A donor in a flat parabolic wire

The confinement has ω_x = 0.5. In effective atomic units and without spin, H = ½p² + 0.125x² − 1/r. Enclose E, the lowest level with odd parity under x → −x and even parity under y → −y, in the 2D continuum.

Bounds, including intermediate ones, are rounded outwards (lower ones down, upper ones up). Gaps and percentages come from the printed numbers.

Expanded, H = H₀ − 1/r with H₀ = ½p² + 0.125x². Its normal modes have Ω = 0.5 along x, with one quantum of 0.5 for the odd parity, and motion along y is free. So its spectrum in the sector starts at E₀ = 0.75.

Dropping the harmonic terms leaves the Coulomb level n = 3/2, so E ≥ −2/9. Giving 0.3p² to the attraction puts its level n = 3/2 at −(2/9)/0.6. Then H₀ − 0.3p² starts at 0.75·√0.4 ≥ 0.4743. Together, E ≥ 0.1039. From above, the trial function r e^(−λr) with n, abs(m) = 3/2, 1 has ⟨H⟩ = 0.5λ² − (2/3)λ + 0.46875/λ², and λ = 1.2 gives E ≤ 0.2456.

To prove E ≥ ε, show that H − ε has no negative eigenvalue. For a share t of the kinetic energy, write H − ε = [t(p² + λ²)/2 − 1/r] + W. The bracket is diagonal in the Sturmians, which are Coulomb functions with the common exponent λ and ⟨1/r⟩ = 1. Its entries are tλn − 1, with n = radial nodes + |m| + ½, so only the first few are negative. If W ≥ 0, then W ≥ WP(PWP)⁻¹PW for any projector P (Aronszajn), and with P on a few Sturmians that leaves a finite matrix. For one function φ, with w = ⟨s, Wφ⟩ on each Sturmian s, the determinant changes sign, so that one negative eigenvalue is lifted, if ⟨φ, Wφ⟩ + Σw²/(tλn − 1) < 0. Sturmians left out of a table have w = 0.

Take t = 0.46, λ = 1.3 and ε = 0.159. Then H₀ − 0.23p² starts at 0.75·√0.54 ≥ 0.55113. That is at least ε + tλ²/2 = 0.5477, so W ≥ 0. For the single Sturmian φ with n, abs(m) = 3/2, 1,
  Wφ = [1.053/r − 1.004 + 0.125x²]φ.
The table has each operator's element between s and φ at λ = 1. By scaling, w is their sum with the weights −1.004/1.3 ≈ −0.77231 and 0.125/1.3³ ≈ 0.056896, plus 1.053 for s = φ.
s (n, abs(m)) | overlap | x² | w | tλn − 1 | w²/(tλn − 1)
3/2, 1 | 3/2 | 45/8 | 0.2146 | −0.103 | −0.4471
5/2, 1 | −√3/2 | −45√3/8 | 0.1145 | 0.495 | 0.02649
7/2, 1 | 0 | 45√6/16 | 0.3920 | 1.093 | 0.1406
7/2, 3 | 0 | 21√10/16 | 0.2361 | 1.093 | 0.05100
9/2, 1 | 0 | −9√10/16 | −0.1012 | 1.691 | 0.006056
9/2, 3 | 0 | −3√70/16 | −0.08925 | 1.691 | 0.004711
The last column and ⟨φ, Wφ⟩ = 0.2146 add up to −0.0036 < 0. That lifts the bracket's only negative entry, so E ≥ 0.159.

A mixture φ = Σ c·s does better, at t = 0.37, λ = 1.5 and ε = 0.177. Then H₀ − 0.185p² starts at 0.75·√0.63 ≥ 0.59529. That covers ε + tλ²/2 = 0.59325. With ⟨X⟩ for ⟨s, Xφ⟩ at λ = 1.5,
  w = ⟨s, Wφ⟩ = 0.945·n·c − 1.302⟨1⟩ + 0.125⟨x²⟩.
s (n, abs(m)) | c | ⟨1⟩ | ⟨x²⟩ | w | tλn − 1 | w²/(tλn − 1)
3/2, 1 | 20 | 22.31 | 41.61 | 4.504 | −0.1675 | −121.1
5/2, 1 | −4 | −17.27 | −76.91 | 3.422 | 0.3875 | 30.22
7/2, 1 | −1 | 1.438 | 54.90 | 1.683 | 0.9425 | 3.005
7/2, 3 | −1 | −2.333 | 24.44 | 2.785 | 0.9425 | 8.229
9/2, 1 | 0 | 1.291 | −6.393 | −2.480 | 1.4975 | 4.107
9/2, 3 | 0 | 0.8819 | −3.180 | −1.546 | 1.4975 | 1.596
11/2, 1 | 0 | 0 | −9.855 | −1.232 | 2.0525 | 0.7395
11/2, 3 | 0 | 0 | −8.209 | −1.026 | 2.0525 | 0.51
11/2, 5 | 0 | 0 | −7.231 | −0.9039 | 2.0525 | 0.40
13/2, 1 | 0 | 0 | 3.386 | 0.4233 | 2.6075 | 0.069
13/2, 3 | 0 | 0 | 2.990 | 0.3738 | 2.6075 | 0.054
13/2, 5 | 0 | 0 | 2.180 | 0.2725 | 2.6075 | 0.028
Here Σ cw = 71.92 and the last column sums to −72.14. Their total is negative, so E ≥ 0.177.

Now P takes all Sturmians with n ≤ N. The upper bound is Rayleigh–Ritz's in the same shells, with its own λ, and both are checked in interval arithmetic.
N | functions | λ | t | lower | upper | gap/binding | seconds, given λ
3/2 | 1 | 1.4 | 0.42 | 0.159 | 0.246 | 0.15 | 0.01
5/2 | 2 | 1.8 | 0.286 | 0.170 | 0.212 | 0.074 | 0.01
7/2 | 4 | 1.4 | 0.407 | 0.1785 | 0.1893 | 0.019 | 0.01
11/2 | 9 | 2 | 0.236 | 0.1822 | 0.18445 | 0.0040 | 0.01
15/2 | 16 | 2 | 0.235 | 0.18355 | 0.183821 | 4.8e-4 | 0.02
21/2 | 30 | 2 | 0.235 | 0.1837231 | 0.1837338 | 1.9e-5 | 0.02
29/2 | 56 | 2 | 0.235 | 0.18372989 | 0.18373015 | 4.6e-7 | 0.02
The binding energy obeys 0.56626985 ≤ E₀ − E ≤ 0.56627011, and relative gaps use its lower end. The earlier lower bounds fall short of the best upper one by 72% (free atom), 14% (shared kinetic energy), 4.4% (one-function projection) and 1.2% (mixture).

Perturbation theory from −2/9 adds 135/128 at first order, and −7.946 (|m| = 1) and −1.119 (|m| = 3) at second order. Its total, −8.23, is below the best lower bound by 1490% of the binding energy.

Keeping only the lowest angular momenta, at N = 21/2 and the same λ, with t searched afresh:
max abs(m) | its weight in ψ at N = 29/2 (uncertified) | lower | upper
1 | 0.9716 | 0.1754 | 0.204
3 | 0.0267 | 0.18295 | 0.1855
5 | 0.0015 | 0.18362 | 0.18393
7 | 1.1e-4 | 0.183711 | 0.183754

The best Ritz function's moments (uncertified), with the first trial's in brackets, are ⟨1/r⟩ ≈ 0.727 (0.800), ⟨x²⟩ ≈ 2.19 (2.60) and ⟨y²⟩ ≈ 1.34 (0.868).

Varying a factor on the confining frequencies:
factor | E₀ | binding at least | at most
0.3 | 0.225 | 0.37882 | 0.37886
0.7 | 0.525 | 0.49931 | 0.49933
1 | 0.75 | 0.56626 | 0.56628
1.4 | 1.05 | 0.63965 | 0.63969

The sector's lowest level of H + gx² is concave in g, and its slope is the mean ⟨x²⟩. So the chords between lower bounds at ±g and E ≤ 0.18373015 enclose that mean.
g | lower at g | lower at −g | mean ≥ | ≤
0.04 | 0.26639801 | 0.08970693 | 2.06 | 2.36
0.004 | 0.19242986 | 0.17491922 | 2.174 | 2.203
0.0004 | 0.18460479 | 0.18285385 | 2.1866 | 2.1908